A quantum dot of 18 unit cubes in three layers

Layer 1:
· A B ·
· C D E
F G H I

Layer 2:
· J K ·
· L M ·
N O P Q

Layer 3:
· · · ·
· · · ·
R · · ·

Layers are stacked along z, with x to the right and y up the page. Bound the lowest eigenvalue λ of the continuum −∇² in the union of A to R, with ψ = 0 on its surface. How much does λ rise when one cube is removed?

Bounds, including those on each rise, are rounded outwards (lower ones down, upper ones up). Gaps and rises come from the printed bounds.

Enlarging the dot lowers λ, so the enclosing 4×3×3 box gives λ ≥ π²(1/16 + 1/9 + 1/9) ≥ 2.810. The ball of the same volume 18, with a radius just under 1.6258, lies lower too (Faber–Krahn), so λ ≥ π²/1.6258² ≥ 3.733. Along a wall-to-wall chord of length ℓ, the kinetic energy is at least π²/ℓ² per unit probability. Summed over the axis-parallel chords through a point, 1/ℓ² is 1/16 + 1/9 + 1/4 = 61/144 in G, H, O and P; 1/9 + 1/9 + 1/4 = 17/36 in C and D; 1/16 + 1/4 + 1/4 = 9/16 in I; 1/9 + 1/4 + 1/4 = 11/18 in A, B, J, K, L and M; 1/16 + 1/9 + 1 = 169/144 in F and N; 1/16 + 1/4 + 1 = 21/16 in Q; and no less in E and R. So λ ≥ 61π²/144 ≥ 4.180.

A plane section, which costs at least its own lowest level (certified separately), can replace two of the chords. Each cube then pays for its section and for the chord normal to it.

normal | sections and their lower bounds | a cheapest cube | λ ≥
x | ACGJLO, BDHKMP 3.56; EIQ 9.58; FNR 10.96 | G: 3.56 + π²/16 | 4.17
y | FGHINOPQR 3.04; CDELM 4.69; ABJK 4.93 | G: 3.04 + π²/9 | 4.13
z | ABCDEFGHI 2.67; JKLMNOPQ 3.39; R 19.73 | F: 2.67 + π²/9 | 3.76

The inscribed 2×3×2 box ABCDGHJKLMOP gives λ ≤ 11π²/18 ≤ 6.032. A better trial state mixes the normalized ground states of three boxes, each extended by zero: u₁ on ABCDGHJKLMOP (2×3×2, level 6.032), u₂ on FGHINOPQ (4×1×2, level 12.96) and u₃ on CDEGHI (3×2×1, level 13.44). Where they overlap, (∫uᵢuⱼ, ∫∇uᵢ·∇uⱼ) is (0.303, 1.28) for u₁u₂; (0.394, 1.84) for u₁u₃; (0.321, 1.79) for u₂u₃. These are rounded to the safe side, and ψ = 20u₁ + 2u₂ + u₃ has ∫ψ² ≥ 446.284 and ∫|∇ψ|² ≤ 2661.24, so λ ≤ 5.964.

Hersch's method gives each shared face its own number p, and adds p∫ψ² over that face to the energy on one side and −p∫ψ² on the other, which changes nothing in total. Each cube then separates into intervals with these Robin coefficients at their ends (∞ at walls), and λ is at least the lowest cube's level. The table gives each interval's two coefficients and its ground state, with rounded constants and coordinates measured within the cube, and adds up the exact levels, each rounded down.

cube | x ends: ground state | y | z | level ≥
A | (∞, −0.2): sin(1.43x) | (−0.7, ∞): sin(0.921(1−y)) | (∞, 0.1): sin(1.63z) | 2.05 + 0.84 + 2.66 = 5.55
B | (0.2, ∞): sin(1.69(1−x)) | (−1, ∞): (1−y) | (∞, 0.1): sin(1.63z) | 2.85 + 2.66 = 5.51
C | (∞, −0.1): sin(1.50x) | (0.2, 0.7): cos(0.889y − 0.22) | (∞, 0): sin(πz/2) | 2.26 + 0.78 + 2.46 = 5.50
D | (0.1, 2.5): sin(1.20(1−x) + 0.45) | (0.4, 1): cos(1.09y − 0.35) | (∞, 0.2): sin(1.69z) | 1.45 + 1.19 + 2.85 = 5.49
E | (−2.5, ∞): sinh(2.46(1−x)) | (−0.2, ∞): sin(1.43(1−y)) | (∞, ∞): sin(πz) | −6.08 + 2.05 + 9.86 = 5.83
F | (∞, −2.6): sinh(2.57x) | (∞, ∞): sin(πy) | (∞, 0): sin(πz/2) | −6.61 + 9.86 + 2.46 = 5.71
G | (2.6, −0.1): sin(1.08x + 0.39) | (∞, −0.2): sin(1.43y) | (∞, −0.1): sin(1.50z) | 1.17 + 2.05 + 2.26 = 5.48
H | (0.1, 1.4): cos(1.03x − 0.097) | (∞, −0.4): sin(1.26y) | (∞, 0.2): sin(1.69z) | 1.06 + 1.59 + 2.85 = 5.50
I | (−1.4, ∞): sinh(1.14(1−x)) | (∞, 0.2): sin(1.69y) | (∞, 0.9): sin(1.99z) | −1.31 + 2.85 + 3.97 = 5.51
J | (∞, 0): sin(πx/2) | (−0.7, ∞): sin(0.921(1−y)) | (−0.1, ∞): sin(1.50(1−z)) | 2.46 + 0.84 + 2.26 = 5.56
K | (0, ∞): cos(πx/2) | (−0.7, ∞): sin(0.921(1−y)) | (−0.1, ∞): sin(1.50(1−z)) | 2.46 + 0.84 + 2.26 = 5.56
L | (∞, −0.1): sin(1.50x) | (0.2, 0.7): cos(0.889y − 0.22) | (0, ∞): cos(πz/2) | 2.26 + 0.78 + 2.46 = 5.50
M | (0.1, ∞): sin(1.63(1−x)) | (0.2, 0.7): cos(0.889y − 0.22) | (−0.2, ∞): sin(1.43(1−z)) | 2.66 + 0.78 + 2.05 = 5.49
N | (∞, −2.4): sinh(2.36x) | (∞, ∞): sin(πy) | (0, 3.7): cos(1.25z) | −5.56 + 9.86 + 1.55 = 5.85
O | (2.4, −0.2): sin(0.982x + 0.39) | (∞, −0.2): sin(1.43y) | (0.1, ∞): sin(1.63(1−z)) | 0.96 + 2.05 + 2.66 = 5.67
P | (0.2, 2.2): sin(1.22(1−x) + 0.51) | (∞, −0.2): sin(1.43y) | (−0.2, ∞): sin(1.43(1−z)) | 1.49 + 2.05 + 2.05 = 5.59
Q | (−2.2, ∞): sinh(2.14(1−x)) | (∞, ∞): sin(πy) | (−0.9, ∞): sin(0.542(1−z)) | −4.58 + 9.86 + 0.29 = 5.57
R | (∞, ∞): sin(πx) | (∞, ∞): sin(πy) | (−3.7, ∞): sinh(3.70(1−z)) | 9.86 + 9.86 − 13.66 = 6.06

Hence λ ≥ 5.48, set by G, which beats the planes' 4.17. Subdividing tightens this. Each row below uses the optimal p on its grid for the lower bound, and Rayleigh–Ritz with piecewise triquadratic functions for the upper one. Graded parts grow as 1:3:5 from both ends.

parts per side | numbers p | functions | lower | upper | gap/upper | time
1 | 29 | 63 | 5.53 | 5.81 | 4.8% | 8 ms
2 equal | 332 | 791 | 5.60 | 5.75 | 2.6% | 40 ms
4 equal | 3056 | 7695 | 5.663 | 5.726 | 1.1% | 0.7 s
4 graded | 3056 | 7695 | 5.679 | 5.722 | 0.75% | 0.6 s
6 graded | 10764 | 27623 | 5.697 | 5.719 | 0.38% | 6.3 s

Removing a cube can only raise λ. The same method encloses the new level, here for seven of the cubes, favouring the well-occupied ones, beside the (uncertified) probability that each held before. Rises are measured from [5.697, 5.719].

removed | probability | lower | upper | rise
C | 14% | 8.38 | 8.67 | 46% to 53%
D | 17% | 8.90 | 9.15 | 55% to 61%
K | 3.8% | 6.339 | 6.429 | 10% to 13%
L | 13% | 8.24 | 8.49 | 44% to 50%
M | 14% | 8.79 | 9.04 | 53% to 59%
O | 5.8% | 6.634 | 6.729 | 15% to 19%
P | 6.5% | 6.731 | 6.811 | 17% to 20%